Lower bounds from smaller clusters, for charges (+1, +3, −1, −3) of masses (2, 1, 1, 1)

Four point charges move in continuous three-dimensional space, with H = Σ pᵢ²/2mᵢ + Σᵢ<ⱼ qᵢqⱼ/rᵢⱼ and ħ = 1. Particles 1 to 4 have charges +1, +3, −1, −3 and masses 2, 1, 1, 1. E is the bottom of the spectrum, at zero total momentum. Labels such as 13 name groups of particles. Bound E by splitting H.

Bounds are rounded outwards (lower ones down, upper ones up). Gaps, and percentages of them, come from the printed numbers.

If H is split into pieces, E is at least the sum of their ground energies. An attraction −g/r with kinetic energy νk²/2, where the momentum k is conjugate to the separation, has the ground energy −g²/(2ν). An isolated pair has ν = 1/mᵢ + 1/mⱼ:
attracting pairs | g | ν | energy alone
13 | 1 | 1.5 | −1/3
14 | 3 | 1.5 | −3
23 | 3 | 2 | −2.25
24 | 9 | 2 | −20.25

Drop the repulsions (12, 34) and divide each particle's kinetic energy equally among its attractions. Rounded down, the pairs get ν₁₃ = ν₁₄ = 0.75; ν₂₃ = ν₂₄ = 1, so E ≥ −½[1/0.75 + 9/0.75 + 9/1 + 81/1] ≥ −51.667. Better, particle 1 gives all to 14; 2 gives all to 24; 3 gives 0.25 to 13 and 0.75 to 23; 4 gives 0.13 to 14 and 0.87 to 24. Then ν₁₃ = 0.25; ν₁₄ = 0.63; ν₂₃ = 0.75; ν₂₄ = 1.87, and E ≥ −½[1/0.25 + 9/0.63 + 9/0.75 + 81/1.87] ≥ −36.801.

At zero total momentum p₁ can be eliminated, and any combination Σcₙpₙ with cⱼ − cᵢ = 1 (and c₁ = 0) is conjugate to the separation of i and j. A semidefinite program picks
k₁₃ = 0.348p₂ + p₃ + 0.325p₄, ν₁₃ = 0.459
k₁₄ = 0.831p₂ + 0.568p₃ + p₄, ν₁₄ = 1.043
k₂₃ = −0.279p₂ + 0.721p₃ − 0.166p₄, ν₂₃ = 1.312
k₂₄ = −0.564p₂ − 0.101p₃ + 0.436p₄, ν₂₄ = 1.951
To three decimals, Σνk² is 1.499p₂² + 1.497p₃² + 1.499p₄² + 0.999p₂·p₃ + 0.999p₂·p₄ + 0.997p₃·p₄, and twice the kinetic energy is 1.5p₂² + 1.5p₃² + 1.5p₄² + p₂·p₃ + p₂·p₄ + p₃·p₄. Unrounded, the latter minus the former is positive semidefinite. So E ≥ −½[1/0.459 + 9/1.043 + 9/1.312 + 81/1.951] ≥ −29.593.

A triple can also keep part of a repulsion. Each takes a positive part of the kinetic form, which fixes its three ν (rounded here, with their shares of the isolated values; the rest of each is spent in triples that lack that pair). Its energy is at least inf (hφ)/φ for its Hamiltonian h and any φ > 0 (Barta). Here log φ is a polynomial of 255 terms in compactified distances, and Bernstein expansions verify the infimum. With optimized shares:
134: potential −0.47/r₁₃ − 0.06/r₁₄ + 0.06/r₃₄, with ν₁₃ = 0.7050 (47%), ν₁₄ = 0.1692 (11%), ν₃₄ = 0.3054 (15%). Its pair 13 alone would have −0.1567, and the triple is above −0.1569.
234: potential −2.91/r₂₃ − 4.59/r₂₄ + 2.94/r₃₄, with ν₂₃ = 0.8492 (42%), ν₂₄ = 1.0200 (51%), ν₃₄ = 0.2720 (14%). Its pair 24 alone would have −10.33, and the triple is above −10.3491.
123: potential −0.53/r₁₃ − 0.09/r₂₃ + 0.09/r₁₂, with ν₁₃ = 0.7950 (53%), ν₂₃ = 0.4520 (23%), ν₁₂ = 0.0883 (5.9%). Its pair 13 alone would have −0.1767, and the triple is above −0.1770.
124: potential −2.94/r₁₄ − 4.41/r₂₄ + 2.91/r₁₂, with ν₁₄ = 0.9704 (65%), ν₂₄ = 0.9800 (49%), ν₁₂ = 0.3933 (26%). Its pair 24 alone would have −9.923, and the triple is above −9.9444.
So E ≥ −0.1569 − 10.3491 − 0.1770 − 9.9444 ≥ −20.628.

From above, the separately calculated fragments 13 + 24 give E ≤ −20.583, which 200 correlated Gaussians don't improve. Relative to that energy:
pieces | E ≥ | gap | seconds
pairs, equal shares | −51.667 | 151% | –
pairs, tuned shares | −36.801 | 79% | –
pairs, mixed momenta | −29.593 | 44% | 0.05
triples | −20.628 | 0.22% | 66
Thus −20.628 ≤ E ≤ −20.583, from the row for triples. Triples close 99.5% of the gap that pairs leave.

The rest is uncertified. The triples' own trial energies add up to −20.583, so all of their gap could come from bounding them, and not from the splitting. With the repulsions dropped, the best triples would give about −29.2. The last column is the loss, relative to |E|, of the best splitting without that triple and its copies.
triple | loss without it
134 | under 0.5%
234 | 13%
123 | under 0.5%
124 | 19%